Two protons and three neutrons in the 0d5/2 shell with an attraction in J = 2 pairs alone: bounds on the lowest I = 11/2, T = 1/2 level

Two protons and three neutrons occupy one j = 5/2 orbit, a finite basis of 12 states. In MeV,
H = −n₂,
where n_J counts the pairs of angular momentum J = 0, …, 5 (isospin 1 for even J, 0 for odd). The lowest level thus has as many J = 2 pairs as its quantum numbers permit. Bound E, the lowest of the three levels with total spin I = 11/2 and isospin T = 1/2.

Bounds are rounded outwards (lower ones down, upper ones up). Gaps and percentages come from the printed numbers.

⟨H⟩ depends only on the mean n_J ≥ 0, so minimizing it under any conditions that every state obeys bounds E from below. There are 5·4/2 = 10 pairs, so E ≥ 10·(−1) = −10. Written as a sum over pairs, T² fixes Y = n₀ + n₂ + n₄ at T(T + 1)/2 + 3·5·3/8 = 6. Likewise I² fixes X = 2 n₁ + 6 n₂ + 12 n₃ + 20 n₄ + 30 n₅ at I(I + 1) + 5·3·j(j + 1) = 143/4 + 525/4 = 167. These sum rules give −5.22, at n₂ = 73/14, n₄ = 11/14 and n₅ = 4.

The square of the rank-k multipole operator (k = 2, …, 5) can't be negative. Recoupled into pairs, it is G_k = 5 + 2 Σ R_k(J) n_J ≥ 0, with R_k(J) = −6(−1)^J{5/2 5/2 J; 5/2 5/2 k} (a 6j symbol). The isovector one (k ≥ 1) is G′_k = 15 + 2 (Σ_(J even) − 3 Σ_(J odd)) R_k(J) n_J ≥ 0. The SO(5) quasi-spin Casimir gives n₀ = [(5 − v)(13 − v)/4 + t(t + 1) − 3/4]/6 at seniority v and reduced isospin t. State counting allows (v, t) = (3, 1/2) and (5, 1/2), with n₀ = 5/6 and 0, so n₀ ≤ 5/6.

Of these 10 inequalities the minimum violates two. Each step imposes the violated one that raises the bound most. Bounds come from the unrounded minima.
1. G′₁ = 15 − (70 n₀ − 186 n₁ + 46 n₂ − 66 n₃ − 10 n₄ + 150 n₅)/35 is −8.77 there. Imposing G′₁ ≥ 0 gives E ≥ −3.85, at n₂ = 123/32, n₃ ≈ 1.07, n₄ = 69/32 and n₅ ≈ 2.93. In its place, G₄ (which was −0.29) would give −5.10.
Now all 10 hold. The linear program's multipliers give a certificate, in which no term after the first is negative in this sector. Using Σ n_J = 10,
H = −123/32 + (10/7) n₀ + (5/32) G′₁ − (5/28) (Y − 6) + (3/56) (X − 167) ≥ −123/32.
Leaving out one group at a time, the linear program falls to −5.10 without the G′_k, and can spare seniority, the even-rank G_k or the odd-rank G_k.

Trial states in this sector bound E from above. One of greatest G₂, with n_J ≈ 0.61, 0.73, 1.89, 0.77, 3.50, 2.50, gives E ≤ −1.89. The best I = 11/2, T = 1/2 vector in 9 determinants (7 ms), with n_J ≈ 0.01, 0.23, 3.00, 1.34, 2.99, 2.42, gives E ≤ −3.00. The best vector's excess of 0.85 MeV over −3.85 comes from the certificate's terms (multiplier times value in the unrounded state), led by (5/32)·5.29 for G′₁ (97%). The other 3% is rounding and smaller terms.

For O of the form a†a†a† (T1) or a†a†a (T2), the three-body terms of O†O + OO† ≥ 0 cancel, which leaves 25 matrix conditions on the n_J, of size ≤ 6. Step 1 violates seven, above all T2 at rank 5/2 and isospin 1/2. That one implies −5 n₀ + 39 n₁ − 2 n₂ + 9 n₃ + 5 n₄ − 6 n₅ ≥ 0, where step 1 has −4.9, and this cut alone gains nothing. With all 25, a minimum (uncertified) has n_J ≈ 0.00, 0.17, 3.46, 1.10, 2.54, 2.73.
conditions | E ≥ | gap | time
sum rules | −5.22 | 222% | <1 ms
linear program | −3.85 | 85% | 1 ms
+ T1 | −3.85 | 85% | 20 ms
+ T2 | −3.46 | 46% | 40 ms
Gaps to the upper bound are shares of the 1.00 MeV of binding below −2.00, the mean energy of all T = 1/2 states. So −3.46 ≤ E ≤ −3.00 MeV, with the lower bound from the T2 row, whose own certificate isn't printed.

Adding ⟨H⟩ ≤ −3 and extremizing each n_J encloses its mean in the true lowest state.
J | linear program | + T1, T2
0 | 0.00 to 0.60 | 0.00 to 0.33
1 | 0.00 to 1.11 | 0.00 to 0.74
2 | 3.00 to 3.85 | 3.00 to 3.46
3 | 0.00 to 1.73 | 0.44 to 1.73
4 | 2.15 to 3.00 | 2.54 to 3.00
5 | 2.27 to 3.32 | 2.27 to 2.86
An average state of this isospin has n₂ = 2, so the lowest one has at least 1.5 times as many J = 2 pairs.